A bulk donor with Rashba coupling, in a Zeeman field

In effective atomic units, H = ½p² + 1.5(σ_xp_y − σ_yp_x) − ½σ_z − 1/r, with Pauli matrices σ. Enclose E, the lowest level with J_z = L_z + σ_z/2 = 1/2 and even parity in z, in the 3D continuum.

Bounds, including intermediate ones, are rounded outwards (lower ones down, upper ones up). Gaps and percentages come from the printed numbers.

Without the attraction, H₀ has the lowest band ½p² − √((1.5p_y)² + (1.5p_x)² + 0.5²). At its minimum the spin makes an angle with the field whose cosine is 2/9, and the energy is E₀ = −1.5²/2 − 0.5²/4.5 = −85/72.

Absorbing the coupling into a matrix gauge field costs at most (2.25 + 2.25)/2, so the diamagnetic inequality gives E ≥ −0.5 − 2.25 − 0.5 = −3.25. Giving 0.2p² to the attraction puts its lowest level in this sector, n = 1, at −0.5/0.4. Then the band of H₀ − 0.2p² starts at −1.5²/1.2 − 0.6·0.5²/4.5 = −229/120. Together, E ≥ −3.1584. From above, the trial function e^(−λr) with nℓ, m, spin = 1s, 0, ↑ has ⟨H⟩ = 0.5λ² − λ − 0.5, and λ = 1 gives E ≤ −1.

To prove E ≥ ε, show that H − ε has no negative eigenvalue. For a share t of the kinetic energy, write H − ε = [t(p² + λ²)/2 − 1/r] + W. The bracket is diagonal in the Sturmians, which are Coulomb functions with the common exponent λ and ⟨1/r⟩ = 1. Its entries are tλn − 1, with n = radial nodes + ℓ + 1, so only the first few are negative. If W ≥ 0, then W ≥ WP(PWP)⁻¹PW for any projector P (Aronszajn), and with P on a few Sturmians that leaves a finite matrix. For one function φ, with w = ⟨s, Wφ⟩ on each Sturmian s, the determinant changes sign, so that one negative eigenvalue is lifted, if ⟨φ, Wφ⟩ + Σw²/(tλn − 1) < 0. Sturmians left out of a table have w = 0.

Take t = 0.33, λ = 2.2 and ε = −2.58. Then the band of H₀ − 0.165p² starts at −1.5²/1.34 − 0.67·0.5²/4.5 ≥ −1.71633. That is at least ε + tλ²/2 = −1.7814, so W ≥ 0. For the single Sturmian φ with nℓ, m, spin = 1s, 0, ↑,
  Wφ = [1.474/r + 0.16 + 1.5(σ_xp_y − σ_yp_x) − ½σ_z]φ.
The table has each operator's element between s and φ at λ = 1. By scaling, w is their sum with the weights 0.16/2.2 ≈ 0.072727, 1.5 and −0.5/2.2 ≈ −0.22727, plus 1.474 for s = φ.
s (nℓ, m, spin) | overlap | σ_xp_y − σ_yp_x | σ_z | w | tλn − 1 | w²/(tλn − 1)
1s, 0, ↑ | 1 | 0 | 1 | 1.3195 | −0.274 | −6.3543
2s, 0, ↑ | −√2/2 | 0 | −√2/2 | 0.10928 | 0.452 | 0.026421
2p, 1, ↓ | 0 | −1 | 0 | −1.5000 | 0.452 | 4.9779
The last column and ⟨φ, Wφ⟩ = 1.3195 add up to −0.030 < 0. That lifts the bracket's only negative entry, so E ≥ −2.58.

A mixture φ = Σ c·s does better, at t = 0.27, λ = 2 and ε = −2.157. Then the band of H₀ − 0.135p² starts at −1.5²/1.46 − 0.73·0.5²/4.5 ≥ −1.58166. That covers ε + tλ²/2 = −1.617. With ⟨X⟩ for ⟨s, Xφ⟩ at λ = 2,
  w = ⟨s, Wφ⟩ = 1.46·n·c + 0.157⟨1⟩ + 1.5⟨σ_xp_y − σ_yp_x⟩ − 0.5⟨σ_z⟩.
s (nℓ, m, spin) | c | ⟨1⟩ | ⟨σ_xp_y − σ_yp_x⟩ | ⟨σ_z⟩ | w | tλn − 1 | w²/(tλn − 1)
1s, 0, ↑ | 20 | 10.354 | −9.0000 | 10.354 | 12.149 | −0.46 | −320.87
2s, 0, ↑ | −1 | −7.4587 | 0 | −7.4587 | −0.36167 | 0.08 | 1.64
2p, 1, ↓ | 9 | 9.00000 | −22.2103 | −9.00000 | −1.1225 | 0.08 | 15.750
3s, 0, ↑ | −1 | −0.887628 | 5.19615 | −0.887628 | 3.7187 | 0.62 | 22.304
3p, 1, ↓ | 0 | −4.500000 | 1.414214 | 4.500000 | −0.83518 | 0.62 | 1.13
3d, 0, ↑ | 2 | 3.0000 | −7.3485 | 3.0000 | −3.2918 | 0.62 | 17.477
4s, 0, ↑ | 0 | 0.86603 | 0 | 0.86603 | −0.29705 | 1.16 | 0.0761
4p, 1, ↓ | 0 | 0 | 2.3421 | 0 | 3.5132 | 1.16 | 10.640
4d, 0, ↑ | 0 | −1.22474 | 0 | −1.22474 | 0.42009 | 1.16 | 0.152
4f, 1, ↓ | 0 | 0 | −3.7947 | 0 | −5.6921 | 1.16 | 27.931
Here Σ cw = 222.9 and the last column sums to −223.8. Their total is negative, so E ≥ −2.157.

Now P takes all Sturmians with n ≤ N. The upper bound is Rayleigh–Ritz's in the same shells, with its own λ, and both are checked in interval arithmetic.
N | functions | λ | t | lower | upper | gap/binding | seconds, given λ
1 | 1 | 2.3 | 0.32 | −2.54 | −1.0 | 1.7 | 0.009
2 | 3 | 2.1 | 0.28 | −2.23 | −1.87 | 0.40 | 0.009
3 | 6 | 2.1 | 0.26 | −2.140 | −2.021 | 0.13 | 0.009
5 | 15 | 2.1 | 0.25 | −2.0930 | −2.0846 | 0.0092 | 0.009
7 | 28 | 2.1 | 0.249 | −2.08978 | −2.08930 | 5.3e-4 | 0.01
10 | 55 | 2.1 | 0.249 | −2.0895986 | −2.0895937 | 5.4e-6 | 0.02
14 | 105 | 2.1 | 0.24 | −2.089596880 | −2.089596866 | 1.5e-8 | 0.02
The binding energy obeys 0.909041310 ≤ E₀ − E ≤ 0.909041325, and relative gaps use its lower end. The earlier lower bounds fall short of the best upper one by 128% (diamagnetic inequality), 118% (shared kinetic energy), 54% (one-function projection) and 7.4% (mixture).

Perturbation theory from −1/2 adds −0.5 at first order, and −2.25 (ℓ = 1) at second order. Its total, −3.25, is below the best lower bound by 128% of the binding energy.

Keeping only the lowest angular momenta, at N = 7 and the same λ, with t searched afresh:
max ℓ | its weight in ψ at N = 14 (uncertified) | lower | upper
0 | 0.5949 | −2.54 | −0.9
1 | 0.3054 | −2.22 | −1.93
2 | 0.0759 | −2.131 | −2.044
3 | 0.0178 | −2.0977 | −2.0802
4 | 0.0048 | −2.0919 | −2.0870

The best Ritz function's moments (uncertified), with the first trial's in brackets, are ⟨1/r⟩ ≈ 1.46 (1.00), ⟨r⟩ ≈ 0.991 (1.50), ⟨σ_xp_y − σ_yp_x⟩ ≈ −1.58 (0) and ⟨σ_z⟩ ≈ 0.352 (1.00).

Varying the Zeeman field:
Zeeman field | E₀ | binding at least | at most
0 | −1.125 | 0.84027 | 0.84028
0.25 | −41/36 | 0.87544 | 0.87545
0.5 | −85/72 | 0.90904 | 0.90905
1 | −97/72 | 0.96493 | 0.96494
2 | −145/72 | 0.96484 | 0.96487
So the binding energy isn't monotonic in it.

The sector's lowest level of H + gσ_z is concave in g, and its slope is the mean ⟨σ_z⟩. So the chords between lower bounds at ±g and E ≤ −2.089596866 enclose that mean.
g | lower at g | lower at −g | mean ≥ | ≤
0.1 | −2.056431209 | −2.126718068 | 0.331 | 0.372
0.01 | −2.086100424 | −2.093132902 | 0.3496 | 0.3537
0.002 | −2.088894420 | −2.090300922 | 0.35122 | 0.35203